Adsorbed layer on the stuffed honeycomb lattice, with a hard core, V₁′, V₂′ and ε_B

The infinite stuffed honeycomb lattice consists of the integer points (x, y), of type A where x − y is divisible by 3 and B elsewhere, with metric R² = x² + xy + y². Each site has an occupation n = 0 or 1, and H = Σ V nᵢnⱼ, counting each pair once, with couplings labelled by symmetry class. No two particles may form a pair of class 1. A particle also costs ε_B on type B. The particles model adatoms on the top (A) and hollow (B) sites of a close-packed layer, ignoring any lower symmetry of the substrate.

class | R² | example | pairs per site
1 | 1 | (0,0) to (1,0), A–B | 2
1′ | 1 | (1,0) to (0,1), B–B | 1
2′ | 3 | (0,0) to (1,1), A–A | 1

Bound the least energy per site E₀ at each coverage θ from 0 to close packing, for (V₁′, V₂′, ε_B) = (5, 1, 4), (−12, −6, 1), (20, 3, 8) and (12, 1, 1).

With spatial averages θ = ⟨n⟩ and P = ⟨nᵢnⱼ⟩, the energy per site is E = V₁′P₁′ + V₂′P₂′ + (2/3)ε_B θ_B. An inequality that holds in every state of a small cluster can be averaged over all the cluster's symmetry images. That makes it a linear constraint on these moments in any configuration, periodic or not. Below, a, b, c, … are the values on a cluster's sites, in order, and brackets give the classes of their pairs. Coexisting domains of two structures attain the chord between their points (θ, E). Kanamori's method proves a chord to be E₀ by writing E minus the chord as a sum of nonnegative terms. Overall θ = (θ_A + 2θ_B)/3.

For (5, 1, 4), E = (8/3)θ_B + 5P₁′ + P₂′. A search of periodic cells suggests these structures, with moments (θ_A, θ_B, P₁′, P₂′):
I: the empty lattice; (0, 0, 0, 0); θ = 0, E = 0
II: particles only at (0,0), with periods (3,0), (0,3) (9-site √3×√3 cell); (1/3, 0, 0, 0); θ = 1/9, E = 0
III: particles only at (0,0), (2,2), with periods (3,0), (0,3) (9-site √3×√3 cell); (2/3, 0, 0, 1/3); θ = 2/9, E = 1/3
IV: particles on type A and vacancies on type B; (1, 0, 0, 1); θ = 1/3, E = 1
V: vacancies on type A and particles on type B; (0, 1, 1, 0); θ = 2/3, E = 23/3

Chord I–II is exact, as E = (8/3)θ_B + 5P₁′ + P₂′ ≥ 0.
On the equilateral triangle a (2,−1), b (0,0), c (1,1) [types AAA; all pairs in class 2′], the integer N = a+b+c has ⟨N⟩ = 3θ_A and ⟨N²⟩ = 3θ_A + 6P₂′, so (N−1)(N−2) ≥ 0 gives L₁ = 1 − 3θ_A + 3P₂′ ≥ 0.
Chord II–III is exact, as E − (3θ − 1/3) = (1/3)L₁ + (2/3)θ_B + 5P₁′ ≥ 0.
On the rhombus a (0,0), b (1,0), c (0,1), d (1,1) [types ABBA; ab, ac, bd, cd excluded; bc in class 1′; ad in 2′], N = a+b+c+d has ⟨N⟩ = 2θ_A + 2θ_B and ⟨N²⟩ = 2θ_A + 2θ_B + 2P₁′ + 2P₂′, so (N−1)(N−2) ≥ 0 gives L₂ = 1 − 2θ_A − 2θ_B + P₁′ + P₂′ ≥ 0.
Chord III–IV is exact, as E − (6θ − 1) = L₂ + (2/3)θ_B + 4P₁′ ≥ 0.
On (1,0), (0,1) [types BB; in class 1′], L₃ = ⟨b(1−a)⟩ = θ_B − P₁′ ≥ 0.
On (0,0), (1,1) [types AA; in class 2′], L₄ = ⟨b(1−a)⟩ = θ_A − P₂′ ≥ 0.
Chord IV–V is exact, as E − (20θ − 17/3) = (17/3)L₂ + (2/3)L₃ + (14/3)L₄ ≥ 0.
Also 2/3 − θ = (1/3)L₂ + (1/3)L₄ + (1/3)(1 − P₁′), so V is close-packed.

So at chemical potential μ the ground state has θ = 1/9 for 0 < μ < 3, θ = 2/9 for 3 < μ < 6 and θ = 1/3 for 6 < μ < 20. A linear program at fixed θ also bounds E₀, starting from the range that the one-site moments leave each term alone (Fréchet's inequalities). The table gives its bound at the θ of II, III, IV and V as larger clusters are admitted, and the worst gap there, relative to |E| = 23/3 of V.

θ | 1/9 | 2/9 | 1/3 | 2/3 | gap
each term alone (Fréchet) | 0 | 2/9 | 2/3 | 7/3 | 70%
plus L on ≤ 3 sites | 0 | 1/3 | 7/9 | 7/3 | 70%
plus L on ≤ 4 sites | 0 | 1/3 | 1 | 23/3 | 0

For (−12, −6, 1), E = (2/3)θ_B − 12P₁′ − 6P₂′. The candidates are:
I: θ = 0, E = 0
IV: θ = 1/3, E = −6
V: θ = 2/3, E = −34/3

Chord I–IV is exact, as E + 18θ = 12L₃ + 6L₄ + (2/3)θ_B ≥ 0.
Chord IV–V is exact, as E − (−16θ − 2/3) = (2/3)L₂ + (38/3)L₃ + (20/3)L₄ ≥ 0.
So θ = 1/3 for −18 < μ < −16. At θ = 2/3 the linear program's bound, with Fréchet's inequalities always kept, drops from −34/3 to −35/3 without L₂. No other single L matters there.

For (20, 3, 8), E = (16/3)θ_B + 20P₁′ + 3P₂′. The candidates are:
I: θ = 0, E = 0
II: θ = 1/9, E = 0
III: θ = 2/9, E = 1
VI: particles only at (0,0), (2,0), (0,2), with periods (2,2), (−2,4) (12-site 2×2 cell); (1/4, 1/4, 0, 0); θ = 1/4, E = 4/3
VII: particles only where x − y ≡ 2 mod 3 (3-site cell); (0, 1/2, 0, 0); θ = 1/3, E = 8/3
V: θ = 2/3, E = 76/3

Chord I–II is exact, as E = (16/3)θ_B + 20P₁′ + 3P₂′ ≥ 0.
On the centred triangle a (2,−1), b (0,0), c (1,0), d (1,1) [types AABA; ac, bc, cd excluded; ab, ad, bd in 2′], N = a+b+c+d has ⟨N⟩ = 3θ_A + θ_B and ⟨N²⟩ = 3θ_A + θ_B + 6P₂′, so (N−1)(N−2) ≥ 0 gives L₅ = 1 − 3θ_A − θ_B + 3P₂′ ≥ 0.
Chord II–III is exact, as E − (9θ − 1) = (1/3)L₁ + (2/3)L₅ + 20P₁′ ≥ 0.
Chord III–VI is exact, as E − (12θ − 5/3) = L₂ + (2/3)L₅ + 19P₁′ ≥ 0.
Chord VI–VII is exact, as E − (16θ − 8/3) = (8/3)L₂ + (52/3)P₁′ + (1/3)P₂′ ≥ 0.
Chord VII–V is exact, as E − (68θ − 20) = 20L₂ + 17L₄ + (1/3)θ_A ≥ 0.
So θ = 1/9 for 0 < μ < 9, θ = 2/9 for 9 < μ < 12, θ = 1/4 for 12 < μ < 16 and θ = 1/3 for 16 < μ < 68. At θ = 2/3 the linear program's bound drops from 76/3 to 17/3 without L₂. No other single L matters there.

For (12, 1, 1), E = (2/3)θ_B + 12P₁′ + P₂′. The candidates are:
I: θ = 0, E = 0
II: θ = 1/9, E = 0
VI: θ = 1/4, E = 1/6
VII: θ = 1/3, E = 1/3
V: θ = 2/3, E = 38/3

Chord I–II is exact, as E = (2/3)θ_B + 12P₁′ + P₂′ ≥ 0.
Chord II–VI is exact, as E − ((6/5)θ − 2/15) = (2/15)L₅ + 12P₁′ + (3/5)P₂′ ≥ 0.
Chord VI–VII is exact, as E − (2θ − 1/3) = (1/3)L₂ + (35/3)P₁′ + (2/3)P₂′ ≥ 0.
Chord VII–V is exact, as E − (37θ − 12) = 12L₂ + 11L₄ + (2/3)θ_A ≥ 0.
So θ = 1/9 for 0 < μ < 6/5, θ = 1/4 for 6/5 < μ < 2 and θ = 1/3 for 2 < μ < 37. At θ = 2/3 the linear program's bound drops from 38/3 to 4/3 without L₂. No other single L matters there.

The searches whose results were kept took under 0.01 s, with candidate clusters and inequalities already listed.